Raising a lower bound a few operators at a time: 4 electrons in 4 orbitals of triplet oxyallyl with its C2–C3 and C2–C4 bonds stretched to 2.65 Å

Triplet oxyallyl (C₃H₄O, SMILES O=C([CH2])[CH2], with its heavy atoms numbered from the left), with its C2–C3 and C2–C4 bonds stretched from 1.43 to 2.65 Å. We keep 4 electrons in 4 delocalized ROHF/6-31G* orbitals of the triplet, named by their main parts, and freeze the other 26. Filled in the mean field: 1 = σ(C3–C2–C4). Half filled: 2 = p(C3) + p(C4), 3 = p(C3) − p(C4). Empty: 4 = σ*(C3–C2–C4).

Let a_p and b_p remove an up and a down electron from orbital p, and E_pq = a_p†a_q + b_p†b_q. Then H = Σ h_pq E_pq + ½ Σ (pq|rs) (E_pq E_rs − δ_qr E_ps) is defined by these rounded integrals, with h_pq = h_qp and (pq|rs) = (qp|rs) = (rs|pq). Any others are set to zero. That can drop small repulsion integrals, apart from their mean field, which we add to h. With that and the rounding, this H is only a model of the active space. Energies are in millihartree.
h11 = −1166, h22 = −1074, h33 = −1074, h44 = −1131
(11|11) = 308, (11|22) = 282, (11|33) = 283, (11|44) = 329, (22|22) = 340, (22|33) = 341, (22|44) = 315, (33|33) = 341, (33|44) = 315, (44|44) = 369
(12|12) = 13, (13|13) = 13, (14|14) = 149, (23|23) = 227, (24|24) = 16, (34|34) = 16
(12|34) = 14, (13|24) = 15, (14|23) = 156

E₀ is the lowest energy of this finite-basis H for 4 electrons with total spin 1. ⟨H⟩ is linear in the moments γ_pq = ⟨E_pq⟩ and Γ(pq|rs) = ⟨E_pq E_rs⟩ − δ_qr γ_ps, the spin-free one- and two-electron reduced density matrices (RDMs). As H is real, we can take the state to be real, with γ_pq = γ_qp and Γ(pq|rs) = Γ(rs|pq) = Γ(qp|sr). Minimizing ⟨H⟩ over all values of the moments that meet a chosen set of necessary conditions is a semidefinite program, and gives a lower bound (the variational 2-RDM method, or bootstrap).

Our operators are the excitations E_pq, the triplet excitations M_pq = √6 b_p†a_q, the singlet pairs S_pq = b_q a_p + b_p a_q, the triplet pairs T_pq = √6 a_q a_p, the hole pairs S† and T†, and c_p = √2 a_p and c†. The square roots only clear fractions. Averaging a state over all directions of its spin leaves γ and Γ unchanged, so we always do so, for trial states too. Then γ and Γ determine the averages of our operators' products. Normal ordering gives
⟨E_pq†E_rs⟩ = δ_pr γ_qs + Γ(qp|rs)
⟨M_pq†M_rs⟩ = 3δ_pr γ_qs − Γ(qp|rs) − 2Γ(qs|rp)
⟨S_pq†S_rs⟩ = Γ(pr|qs) + Γ(ps|qr)
⟨T_pq†T_rs⟩ = Γ(pr|qs) − Γ(ps|qr)
For holes, add 2δ_pq w_rs + 2δ_rs w_pq − δ_ps w_rq − δ_rq w_ps to each Γ(pq|rs), where w = δ − γ.

The N-representability conditions that we impose are:
- Sum rules, two for the number of electrons and one for the total spin: R = Σ γ_pp − 4, R_pq = Σ_r Γ(pq|rr) − 3γ_pq and V = Σ Γ(pq|qp) + 4 are zero.
- Box bounds: 0 ≤ γ_pp ≤ 2, 0 ≤ Γ(pp|qq) ≤ 4, and any other γ is within ±1 and Γ within ±2.
- ⟨A†A⟩ ≥ 0 for each single operator A above.
- The square O†O has ⟨O†O⟩ ≥ 0 for every real combination O of the operators in a chosen basis, so that their moment matrix ⟨A†B⟩ is positive semidefinite. It has a block for each type of operator, and the constant 1 counts as type E. Complete blocks give the P (S, T), Q (S†, T†) and G (E, M) conditions.

This H is small enough to diagonalize, so we do that first. To make a trial state, we take the main kets of the exact lowest state, and optimize and round their amplitudes. This trial state, which we don't normalize, gives an upper bound. In its kets, pq creates the singlet pair a_p†b_q† + a_q†b_p†, pp creates a_p†b_p†, and a lone p creates a_p†.
ψ = 10|11 2 3⟩ − 5|44 2 3⟩ + 4|22 1 4⟩ − 4|33 1 4⟩
Its energy is U ≈ −3036.885. The orbitals hold 1.48, 1.00, 1.00 and 0.52 electrons. By the gap we mean U minus the lower bound, and by a gain or loss a rise or fall of the lower bound. We also solve with complete blocks beforehand, and use that bound and E₀ to judge our progress and decide when to stop.

We start with an empty basis. The bound is then −5310.

At each step we look for single operators or small groups that would rule out the current minimizer, and shortlist them, mainly by cheap estimates that use ψ. We try each candidate by solving again, and keep the one that raises the bound most per operator. Those that we show or work through are picked afterwards: the winner, and a sample that favours large gains and violations. Choices are made before rounding, and ties or very near ties are broken arbitrarily. Gains, losses and computed bounds follow from the rounded gaps, so a very small gain or loss shows as zero. Moments, matrix entries, weights and other diagnostics are each rounded from unrounded values, so they can disagree in the last digits, or show as zero when small. Numbers are computed in floating point unless they are called proved. Proved bounds are rounded outwards, and the windows between them come from the printed numbers. By the minimizer we mean the optimal moments, taken near their analytic centre if they aren't unique.

The dual solution is a certificate: it writes ⟨H⟩ as the bound plus nonnegative terms, such as weighted squares. A term's slack is its value in ψ, so the slacks add up to the gap and show where the bound, or ψ, falls short. In a tight certificate, an operator's square can therefore have a large weight only if the operator nearly annihilates ψ. A certificate's split into squares isn't unique, so squares that we quote in different places can come from different splits. In tables, O combines the new operators, and perhaps some already in the basis, so that its square has a negative average at the minimizer.

Step 1. The gap is 2273. We try 22 candidates, and show 7.
The off-diagonal moments that lower the minimizer's energy most, relative to ψ, are Γ(14|23) = −2 (0.00 in ψ; coefficient 312 in ⟨H⟩, counting every term with this moment), Γ(14|32) = −2 (0.00 in ψ; coefficient 312 in ⟨H⟩) and Γ(23|23) = −2 (−0.20 in ψ; coefficient 227 in ⟨H⟩).
add | O | ⟨O†O⟩ | in ψ | gain
E14, E23, E32 | E14 + E23 + E32 | −12 | 0.3 | 1519
E14, E32 | E14 + E32 | −4.0 | 0.52 | 517
M12, M21 | M12 − M21 | −12 | 3.0 | 23
M13, M42 | M13 − 0.8 M42 | −8.3 | 1.6 | 111
M24, M31 | M31 − 0.8 M24 | −8.3 | 2.1 | 64
S22, S33, S44 | S22 + S33 + S44 | −24 | 0.6 | 333
S22†, S33† | S22† + S33† | −8.0 | 0 | 176
We keep E14, E23 and E32. The new certificate has E14 in the square of E14 + 0.73 E23 + 0.73 E32, with weight 214, and its cross terms with E14 supply all of the coefficient 312 of Γ(14|32) in ⟨H⟩.

Step 2. The gap is 754. We try 22 candidates, and show 7.
Terms with most slack, taking at most one from each block: 149(2 + Γ(14|14)) has 203; the square of E14 + 0.73 E23 + 0.73 E32 with weight 214 has 68.
Off the diagonal, the energy is lowered most by Γ(14|23) = −1.37 (0.00 in ψ; coefficient 312 in ⟨H⟩), Γ(14|32) = −1.37 (0.00 in ψ; coefficient 312 in ⟨H⟩), Γ(14|14) = −2 (−0.64 in ψ; coefficient 149 in ⟨H⟩) and Γ(13|42) = −2 (0.00 in ψ; coefficient 30 in ⟨H⟩).
The minimizer has Γ(12|12) = −2 (0.00 in ψ; coefficient 13 in ⟨H⟩), Γ(24|24) = −2 (0.00 in ψ; coefficient 16 in ⟨H⟩), Γ(14|14) = −2 (−0.64 in ψ; coefficient 149 in ⟨H⟩), Γ(11|11) = 0, Γ(22|22) = 1 and Γ(44|44) = 0. For O = S11 + S44 + 0.9 S22,
⟨O†O⟩ = 2Γ(11|11) + 2Γ(44|44) + 1.62Γ(22|22) + 4Γ(14|14) + 3.6Γ(12|12) + 3.6Γ(24|24) = 0.00 + 0.00 + 1.62 − 8.00 − 7.20 − 7.20 = −20.78, against 1.0 in ψ.
Adding S11, S22 and S44 would constrain Γ(14|14), Γ(24|24) and Γ(12|12), whose box-bound terms have slack 203 + 32 + 26 = 261. They gain 262.
Other candidates:
add | O | ⟨O†O⟩ | in ψ | gain
E41 | E23 + 0.9 E14 + 0.9 E41 | −3.9 | 0.46 | 367
M14, M41 | M14 − M41 | −12 | 1.8 | 165
M23, M32, M41 | M41 − 0.7 M23 − 0.7 M32 | −15 | 4.8 | 86
S11, S44 | S11 + S44 | −8.0 | 0.64 | 213
S11†, S22†, S44† | S11† + S44† + 0.9 S22† | −21 | 1.0 | 268
S11†, S44† | S11† + S44† | −8.0 | 0.64 | 213
We keep E41, which moves an electron from σ(C3–C2–C4) to σ*(C3–C2–C4). To see why E14 and E41 go together, note that E14|44 2 3⟩ = E41|11 2 3⟩. These kets have amplitudes −5 and 10 in ψ, so they cancel in E14 + 0.5 E41. Its square averages to 0 in ψ, against 0.32 for E14 alone. The new certificate has E41 in the square of E14 + 0.82 E23 + 0.82 E32 + 0.64 E41, with weight 116, and its cross terms with E41 supply all of the coefficient 149 of Γ(14|14) in ⟨H⟩.

Step 3. The gap is 387. We try 22 candidates, and show 10.
Terms with most slack: 30(2 + Γ(13|42)) has 60; 28(2 + Γ(12|43)) has 56; 30(2 + Γ(13|24)) has 49.
(a) The minimizer has Γ(12|43) = −2 (0.00 in ψ; coefficient 28 in ⟨H⟩), Γ(13|42) = −2 (0.00 in ψ; coefficient 30 in ⟨H⟩), Γ(11|44) = 0, Γ(14|41) = 0, Γ(22|33) = 0 and Γ(23|32) = 0. For O = S14 + S23,
⟨O†O⟩ = [Γ(11|44) + Γ(14|41)] + [Γ(22|33) + Γ(23|32)] + 2[Γ(12|43) + Γ(13|42)] = 0.00 + 0.00 − 8.00 = −8.00, against 0 in ψ.
Adding S14 and S23 would constrain Γ(13|42) and Γ(12|43), whose box-bound terms have slack 60 + 56 = 116. They gain 100.
(b) The minimizer has Γ(12|12) = −2 (0.00 in ψ; coefficient 13 in ⟨H⟩). For A = M12 and B = M21,
⟨A†A⟩ = 3γ22 − 2Γ(11|22) − Γ(12|21) = 0
⟨A†B⟩ = −3Γ(12|12) = 6, ⟨B†B⟩ = 3γ11 − 2Γ(11|22) − Γ(12|21) = 1.15
So O = A − 0.9B has ⟨O†O⟩ = −10, against 2.6 in ψ.
Adding M12 and M21 would constrain Γ(12|12), whose box-bound term has slack 26. They gain 20.
Gains from other candidates: E12, E21 and E34 → 112; E12 and E34 → 45; E12, E34 and E43 → 119; E21 and E34 → 42; M12 and M34 → 75; M34 and M43 → 23; S33 and S44 → 30; S14† and S23† → 100.
We keep S14 and S23.

Step 4. The gap is 287.4. We try 22 candidates, and show 9.
Slack in each block or other part of the certificate, leaving out any that rounds to zero: box bounds 220, single operators 60, E 7.
Terms with most slack: 30(2 + Γ(13|24)) has 49; 28(2 + Γ(12|34)) has 45.
The minimizer has Γ(13|24) = −2 (−0.38 in ψ; coefficient 30 in ⟨H⟩), γ22 = 1, γ33 = 1, Γ(13|31) = −1 and Γ(24|42) = −0.63. For O = E13 + 0.9 E42,
⟨O†O⟩ = [γ33 + Γ(13|31)] + 0.81[γ22 + Γ(24|42)] + 1.8Γ(13|24) = 0.00 + 0.30 − 3.60 = −3.30, against 0.17 in ψ.
Adding E13 and E42 would constrain Γ(13|24), whose box-bound term has slack 49. They gain 53.2, though neither helps alone.
Other candidates:
add | O | ⟨O†O⟩ | in ψ | gain
M34, M43 | M34 − 0.9 M43 | −8.9 | 2.6 | 23.0
S11, S22, S33, S44 | S22 + S33 + S44 + 0.9 S11 | −40 | 0.4 | 165.7
S22, S33, S44 | S44 + 0.9 S22 + 0.9 S33 | −20 | 0.6 | 102.6
S33, S44 | S33 + S44 | −8.0 | 1.0 | 32.0
S11†, S22†, S33†, S44† | S11† + S22† + S33† + 0.9 S44† | −40 | 0.4 | 160.1
S22†, S33†, S44† | S22† + S33† + 0.9 S44† | −20 | 2.1 | 94.1
S22†, S44† | S22† + 0.8 S44† | −5.5 | 2.0 | 26.7
S33†, S44† | S33† + 0.8 S44† | −5.5 | 2.0 | 26.6
We keep S11, S22, S33 and S44. Note that S44|44 2 3⟩ = S11|11 2 3⟩. These kets have amplitudes −5 and 10 in ψ, so they cancel in S44 + 0.5 S11. Its square averages to 0 in ψ, against 0.64 for S44 alone. The new certificate has S11 in the square of S44 + 0.83 S22 + 0.83 S33 + 0.71 S11, with weight 5.5, and its cross terms with S11 supply all of the coefficient 13 of Γ(13|13) in ⟨H⟩.

Step 5. The gap is 121.7. We try 22 candidates, and show 11.
Terms with most slack: 30(2 + Γ(13|24)) has 49; 28(2 + Γ(12|34)) has 45.
(a) The minimizer has Γ(12|43) = 1.97 (0.00 in ψ; coefficient 28 in ⟨H⟩), Γ(12|34) = −2 (−0.38 in ψ; coefficient 28 in ⟨H⟩), γ11 = 1.50, γ33 = 0.73, γ44 = 0.50, Γ(12|21) = −1.27, Γ(34|34) = −0.44 and Γ(34|43) = −0.50. For O = E21 + 0.7 E34 − 0.6 E43,
⟨O†O⟩ = [γ11 + Γ(12|21)] + 0.49[γ44 + Γ(34|43)] + 0.36[γ33 + Γ(34|43)] + 1.4Γ(12|34) − 1.2Γ(12|43) − 0.84Γ(34|34) = 0.23 + 0.00 + 0.08 − 2.80 − 2.36 + 0.37 = −4.48, against 0.60 in ψ.
Adding E21, E34 and E43 would constrain Γ(12|34), whose box-bound term has slack 45. They gain 52.0, though none of them helps alone.
(b) The minimizer has Γ(13|24) = −2 (−0.38 in ψ; coefficient 30 in ⟨H⟩) and Γ(12|34) = −2 (−0.38 in ψ; coefficient 28 in ⟨H⟩). For A = M14, B = M32 and C = M23,
⟨A†A⟩ = 3γ44 − 2Γ(11|44) − Γ(14|41) = 1.31
⟨A†B⟩ = −2Γ(13|24) − Γ(14|23) = 4.63, ⟨B†B⟩ = 3γ22 − 2Γ(22|33) − Γ(23|32) = 3.54
⟨A†C⟩ = −2Γ(12|34) − Γ(14|32) = 3.62, ⟨B†C⟩ = −3Γ(23|23) = 1.49, ⟨C†C⟩ = 3γ33 − 2Γ(22|33) − Γ(23|32) = 1.89
So O = A − 0.6B − 0.5C has ⟨O†O⟩ = −5.2, against 1.4 in ψ.
Adding M14, M23 and M32 would constrain Γ(13|24) and Γ(12|34), whose box-bound terms have slack 49 + 45 = 94. They gain 57.2.
(c) For O = E34 + 0.9 E21,
⟨O†O⟩ = [γ44 + Γ(34|43)] + 0.81[γ11 + Γ(12|21)] + 1.8Γ(12|34) = 0.00 + 0.19 − 3.60 = −3.41, against 0.17 in ψ.
Adding E21 and E34 would constrain Γ(12|34), whose box-bound term has slack 45. They gain 48.9, though neither helps alone.
Gains from other candidates: E12 and E43 → 47.7; M24 and M31 → 3.0; S12 and S34 → 35.3; S13 and S24 → 32.9; S12† and S34† → 35.2; S13† and S24† → 32.9; T14 and T23 → 3.9; T14† and T23† → 3.9.
We keep E21 and E34. Note that E34|22 1 4⟩ = −E21|11 2 3⟩. These kets have amplitudes 4 and 10 in ψ, so they cancel in E34 + 0.4 E21. Its square averages to 0.074 in ψ, against 0.26 for E34 alone. The new certificate has E21 in the square of E34 + 0.76 E21, with weight 18, and its cross terms with E21 supply all of the coefficient 28 of Γ(12|34) in ⟨H⟩.

Step 6. The gap is 72.8. We try 22 candidates, and show 10.
Slack by part: box bounds 53, single operators 17, E 2, S 1.
Terms with most slack: 30(2 + Γ(13|24)) has 49.
The minimizer has Γ(13|24) = −2 (−0.38 in ψ; coefficient 30 in ⟨H⟩), γ22 = 0.86, γ33 = 1.14, Γ(13|31) = −1.14 and Γ(24|42) = −0.44. For O = E13 + 0.9 E42,
⟨O†O⟩ = [γ33 + Γ(13|31)] + 0.81[γ22 + Γ(24|42)] + 1.8Γ(13|24) = 0.00 + 0.34 − 3.60 = −3.26, against 0.17 in ψ.
Adding E13 and E42 would constrain Γ(13|24), whose box-bound term has slack 49. They gain 51.8, though neither helps alone.
Other candidates:
add | O | ⟨O†O⟩ | in ψ | gain
E12 | E12 − 0.9 E34 | −3.2 | 0.47 | 4.0
E13, E24, E31 | E24 + 0.8 E13 + 0.7 E31 | −6.4 | 0.26 | 55.0
E13, E24, E42 | E13 + 0.8 E24 + 0.7 E42 | −6.1 | 0.26 | 55.6
E24, E31 | E24 + 0.9 E31 | −3.3 | 0.17 | 51.0
E43 | E21 − 0.9 E43 | −2.0 | 1.3 | 3.1
M12, M34 | M12 − M34 | −2.7 | 1.6 | 2.5
M14, M32 | M14 − 0.9 M32 | −4.2 | 1.8 | 26.1
S12, S34 | S12 + S34 | −2.9 | 0.24 | 29.2
T14†, T23† | T14† − 0.9 T23† | −6.2 | 1.7 | 4.0
We keep E13 and E42. Note that E13|33 1 4⟩ = E42|11 2 3⟩. These kets have amplitudes −4 and 10 in ψ, so they cancel in E13 + 0.4 E42. Its square averages to 0.074 in ψ, against 0.26 for E13 alone. The new certificate has E42 in the square of E13 + 0.85 E42, with weight 18, and its cross terms with E42 supply all of the coefficient 30 of Γ(13|24) in ⟨H⟩.

If a square averages to −v at the minimizer, forcing it up to zero should raise the bound by about kv²/2, where k is its stiffness. A new operator often gains more than that, since it allows other squares too. One extra solve gives the stiffness of every square: 1/k = gᵀ(∇²Φ)⁻¹g, where g is the gradient of that average with respect to the independent moments, and Φ = −μ Σ log det is the interior-point solver's barrier, summed over the blocks and scalar inequalities, at the central path's point with μ = gap/200. These estimates can be a poor guide, so we leave them out at steps where box bounds account for much of the gap, and out of a step's table, or its set of worked examples, if that has an estimate far above the gap.

Step 7. The gap is 21.03. We try 22 candidates, and show 9.
Terms with most slack: 2.0(2 + Γ(13|42)) has 4.0; the square of E13 + 0.85 E42 with weight 18 has 2.6.
The minimizer has Γ(12|43) = 1.97 (0.00 in ψ; coefficient 28 in ⟨H⟩), γ11 = 1.59, γ33 = 0.99, Γ(12|21) = −1.01 and Γ(34|43) = −0.07. For O = E21 − 0.9 E43,
⟨O†O⟩ = [γ11 + Γ(12|21)] + 0.81[γ33 + Γ(34|43)] − 1.8Γ(12|43) = 0.58 + 0.75 − 3.55 = −2.22, against 1.3 in ψ.
Adding E43 would give the enlarged matrix the lowest eigenvalue −1.3, whose eigenvector's square has stiffness 15, which suggests a gain of 13. It gains 3.54.
Other candidates:
add | lowest eigenvector of the enlarged matrix | eigenvalue −v | eigenvector's square in ψ | k | kv²/2 | gain
E12 | 0.7 E12 − 0.7 E34 − 0.1 E21 | −1.9 | 0.20 | 14 | 25 | 3.86
E24 | 0.7 E24 + 0.7 E13 + 0.2 E42 | −1.9 | 0.19 | 17 | 31 | 3.84
E31 | 0.7 E42 + 0.6 E31 + 0.3 E13 | −1.3 | 0.56 | 9.3 | 7.9 | 3.46
M12, M34 | 0.7 M12 − 0.7 M34 | −1.5 | 0.78 | 9.1 | 10 | 2.89
S11†, S33†, S44† | 0.9 S11† + 0.3 S33† + 0.3 S44† | −0.60 | 0.093 | 2.2 | 0.40 | 2.73
S12†, S34† | 0.9 S12† + 0.5 S34† | −0.19 | 0.049 | 31 | 0.56 | 1.05
T14, T23 | 0.8 T14 − 0.6 T23 | −3.2 | 0.88 | 5.0 | 26 | 3.89
T14†, T23† | 0.8 T14† − 0.6 T23† | −3.2 | 0.88 | 5.1 | 26 | 3.88
We keep E12, which moves an electron from p(C3) + p(C4) to σ(C3–C2–C4). The new certificate has E12 in the square of E12 − 0.2 E34 + …, with weight 5.0.

Step 8. The gap is 17.17. We try 22 candidates, and show 7.
Slack by part: single operators 10.9, E 5.8, S 0.5.
(a) The minimizer has γ11 = 1.59 (1.48 in ψ), Γ(11|11) = 1.19 (1.27 in ψ), γ44 = 0.41, Γ(14|14) = −0.69 and Γ(44|44) = 0.41. For O = S11† + 0.4 S44†,
⟨O†O⟩ = [4 − 4γ11 + 2Γ(11|11)] + 0.16[4 − 4γ44 + 2Γ(44|44)] + 1.6Γ(14|14) = 0.02 + 0.51 − 1.10 = −0.57, against 0.025 in ψ.
Adding S11† and S44† would give eigenvalue −0.52 and stiffness 110, so we expect 15. They gain 2.83.
(b) The minimizer has Γ(12|21) = −1.00 (−0.74 in ψ; coefficient 13 in ⟨H⟩), γ22 = 1.01, γ33 = 0.99, Γ(12|34) = −0.45 and Γ(34|43) = −0.06. For O = E12 + 0.4 E43,
⟨O†O⟩ = [γ22 + Γ(12|21)] + 0.16[γ33 + Γ(34|43)] + 0.8Γ(12|34) = 0.01 + 0.15 − 0.36 = −0.20, against 0.074 in ψ.
Adding E43 would give eigenvalue −0.18 and stiffness 230, so we expect 3.7. It gains 1.96.
Gains from other candidates: E11, E33 and E44 → 0.60; M13 and M42 → 0.49; M14, M32 and M41 → 0.29; M33 and M44 → 0.02; S13 and S24 → 0.68.
We keep E43, which moves an electron from p(C3) − p(C4) to σ*(C3–C2–C4). Note that E12|22 1 4⟩ = −E43|11 2 3⟩. These kets have amplitudes 4 and 10 in ψ, so they cancel in E12 + 0.4 E43. Its square averages to 0.074 in ψ, against 0.26 for E12 alone. The new certificate has E43 in the square of E12 + 0.5 E43 − 0.1 E34 + 0.03 E21, with weight 12, and its cross terms with E43 supply 12 of the coefficient 28 of Γ(12|34) in ⟨H⟩.

Step 9. The gap is 15.21. We try 22 candidates, and show 9.
(a) The minimizer has γ11 = 1.58 (1.48 in ψ), Γ(11|11) = 1.16 (1.27 in ψ), γ44 = 0.42, Γ(14|14) = −0.70 and Γ(44|44) = 0.42. For O = S11† + 0.4 S44†,
⟨O†O⟩ = [4 − 4γ11 + 2Γ(11|11)] + 0.16[4 − 4γ44 + 2Γ(44|44)] + 1.6Γ(14|14) = 0.00 + 0.51 − 1.12 = −0.61, against 0.025 in ψ.
Adding S11† and S44† would give eigenvalue −0.53 and stiffness 110, so we expect 15. They gain 3.02.
(b) The minimizer has Γ(33|44) = 0.35 (0.52 in ψ), Γ(13|24) = −0.50 (−0.38 in ψ; coefficient 30 in ⟨H⟩), Γ(14|23) = −0.09 (0.00 in ψ; coefficient 312 in ⟨H⟩), Γ(11|22) = 1.74, Γ(12|21) = −0.81 and Γ(34|43) = −0.23. For O = S34 + 0.5 S12,
⟨O†O⟩ = [Γ(33|44) + Γ(34|43)] + 0.25[Γ(11|22) + Γ(12|21)] + [Γ(13|24) + Γ(14|23)] = 0.12 + 0.23 − 0.59 = −0.24, against 0.064 in ψ.
Adding S12 and S34 would give eigenvalue −0.19 and stiffness 20, so we expect 0.36. They gain 0.67, though neither helps alone.
(c) The minimizer has Γ(11|33) = 1.773 (1.48 in ψ), γ22 = 1.01, γ33 = 0.994, Γ(13|31) = −0.57, Γ(22|44) = 0.42 and Γ(24|42) = −0.42. For O = M13 − 0.2 M42,
⟨O†O⟩ = [3γ33 − 2Γ(11|33) − Γ(13|31)] + 0.04[3γ22 − 2Γ(22|44) − Γ(24|42)] + 0.4[Γ(13|24) + 2Γ(14|23)] = 0.006 + 0.104 − 0.272 = −0.162, against 0.72 in ψ.
Adding M13 and M42 would give eigenvalue −0.17 and stiffness 13, so we expect 0.19. They gain 0.44.
Gains from other candidates: E11, E22 and E33 → 1.28; E24 → 0.17; M11 and M44 → 0.04; M22 and M44 → 0.08; S13 and S24 → 0.34; S12† and S34† → 0.19.
We keep S11† and S44†. The new certificate has S44† in the square of S11† + 0.5 S44†, with weight 5.5.

Step 10. The gap is 12.19. We try 16 candidates, and show 9.
Slack by part: single operators 6.6, E 5.2, S 0.4.
Terms with most slack: the square of T14 with weight 9.5 has 3.9; the square of E13 + 0.88 E42 with weight 17 has 2.7; the square of E24 with weight 5.8 has 1.5.
(a) The minimizer has Γ(24|42) = −0.40 (−0.26 in ψ; coefficient 16 in ⟨H⟩), Γ(22|44) = 0.40 (0.52 in ψ), Γ(11|33) = 1.60, Γ(12|34) = −0.35, Γ(13|31) = −0.53 and Γ(14|32) = 0.00. For O = S24 + 0.3 S13,
⟨O†O⟩ = [Γ(22|44) + Γ(24|42)] + 0.09[Γ(11|33) + Γ(13|31)] + 0.6[Γ(12|34) + Γ(14|32)] = 0.000 + 0.096 − 0.210 = −0.114, against 0.10 in ψ.
Adding S13 and S24 would give eigenvalue −0.11 and stiffness 15, so we expect 0.09. They gain 0.10, though neither helps alone.
(b) The minimizer has γ44 = 0.40 (0.52 in ψ), Γ(13|24) = −0.53 (−0.38 in ψ; coefficient 30 in ⟨H⟩) and γ11 = 1.60. For O = E24 + 0.4 E31,
⟨O†O⟩ = [γ44 + Γ(24|42)] + 0.16[γ11 + Γ(13|31)] + 0.8Γ(13|24) = 0.00 + 0.17 − 0.42 = −0.25, against 0.074 in ψ.
Adding E24 and E31 would give eigenvalue −0.22 and stiffness 410, so we expect 10. They gain 3.24, and separately they gain 0.06 and 0.03.
(c) The minimizer has Γ(22|22) = 0.00 (0.20 in ψ) and γ11 = 1.60 (1.48 in ψ). For A = S22†, B = S11† and C = S44†,
⟨A†A⟩ = 4 − 4γ22 + 2Γ(22|22) = 0
⟨A†B⟩ = 2Γ(12|12) = −0.15, ⟨B†B⟩ = 4 − 4γ11 + 2Γ(11|11) = 0.80
⟨A†C⟩ = 2Γ(24|24) = 0.07, ⟨B†C⟩ = 2Γ(14|14) = −1.60, ⟨C†C⟩ = 4 − 4γ44 + 2Γ(44|44) = 3.19
So O = A + 0.9B + 0.4C has ⟨O†O⟩ = −0.21, against 0.41 in ψ.
Adding S22† would give eigenvalue −0.10 and stiffness 11, so we expect 0.06. It gains 0.06.
Gains from other candidates: E24 → 0.06; M11 and M33 → 0.03; M14, M23 and M41 → 0.01; M14, M32 and M41 → 0.10; S12 and S34 → 0.24; S12† and S34† → 0.23.
We keep E24 and E31. The new certificate has E31 in the square of E24 + 0.56 E31 + 0.43 E13 + 0.23 E42, with weight 15, and its cross terms with E31 supply 17 of the coefficient 30 of Γ(13|24) in ⟨H⟩.

With 20 operators added, the bound is −3045.84 and the gap is 8.95. We stop here, after trying two more steps and undoing them, because they gain little per operator. The first one's best candidate, S33†, would gain only 0.09. Adding many operators at once and pruning them gives no better small group.

To judge what completing one block would gain, we can add up kv²/2 over the negative eigenvectors that it would have at the last minimizer:
block | lowest eigenvalue | Σ kv²/2 | gain
E | −0.19 | 0.10 | 0.23
M | −0.065 | 0.01 | 0.06
S | −0.17 | 0.10 | 0.15
S† | −0.17 | 0.15 | 0.25
T | −0.0032 | <0.01 | 0.02
T† | −0.0032 | <0.01 | 0.02
Completing every block, which gives all of P, Q and G, would leave a gap of 6.99. Adding the T1 and T2 conditions as well, ⟨O†O + OO†⟩ ≥ 0 for every cubic O, would leave 0.226.

For a proof in whole numbers, we take the conditions that we chose, and leave out operators or split blocks wherever that loses little. We then search for whole numbers near their sum-of-squares certificate for 10⟨H⟩, by lattice reduction and simulated annealing, having found nothing good enough for 2⟨H⟩ or 4⟨H⟩. Each Gram matrix Z below is given by its lower triangle. It is positive semidefinite, since in Gaussian elimination no pivot is negative, and a zero pivot has only zeros beside it, and so Σ Z_AB ⟨A†B⟩ ≥ 0.

E34: 169
E12: 110 113
E21: 90 65 49
E43: 52 50 30 23
Pivots: 169, 41, 0.08, 0.18

E24: 151
E13: 117 117
E31: 81 59 45
E42: 66 69 33 41
Pivots: 151, 26, 1.0, 0.02

E14: 1231
E23: 1026 857
E32: 1026 857 857
E41: 641 534 534 334
Pivots: 1231, 1.9, 0, 0.19

S22: 144
S33: 139 144
S44: 7 14 53
S11: 0 3 27 14
Pivots: 144, 10, 47, 0.10

S11†: 57
S44†: 25 11
Pivots: 57, 0.04

Single squares, with |O|² = O†O: 588|S23|² + 11|S22†|² + 43|T14†|²
Sum rules: −7489 R + 1414 R11 + 1406 R22 + 1416 R33 + 1733 R44 − 16 V
Subtract the averages of all these from 10⟨H⟩. For example, these coefficients of 10⟨H⟩ split as follows:
Γ(12|21): 130 = 162 (E) − 32 (sum rules)
Γ(12|34): 280 = 280 (E)
Γ(13|24): 300 = 300 (E)
Γ(13|31): 130 = 162 (E) − 32 (sum rules)
Γ(14|14): 1490 = 1282 (E) + 108 (S) + 100 (S†)
Γ(14|41): 1490 = 1565 (E) − 43 (single squares) − 32 (sum rules)
Γ(23|23): 2270 = 1714 (E) + 556 (S)
Γ(23|32): 2270 = 1714 (E) + 588 (single squares) − 32 (sum rules)
Γ(24|42): 160 = 192 (E) − 32 (sum rules)
Γ(34|43): 160 = 192 (E) − 32 (sum rules)
The remainder is −30466 + 100Γ(11|44) + 11Γ(22|44) + 17Γ(33|33) + Γ(33|44), which by the box bounds is at least −30466.
So E₀ ≥ −30466/10. The computed bound was −3045.84, so this shorter proof gives up 0.76.

With the trial state, we have proved −3046.60 ≤ E₀ ≤ −3036.88, a window of 9.72. Our earlier diagonalization gave E₀ ≈ −3037.03, so the lower bound is off by 9.57 and the upper by 0.15.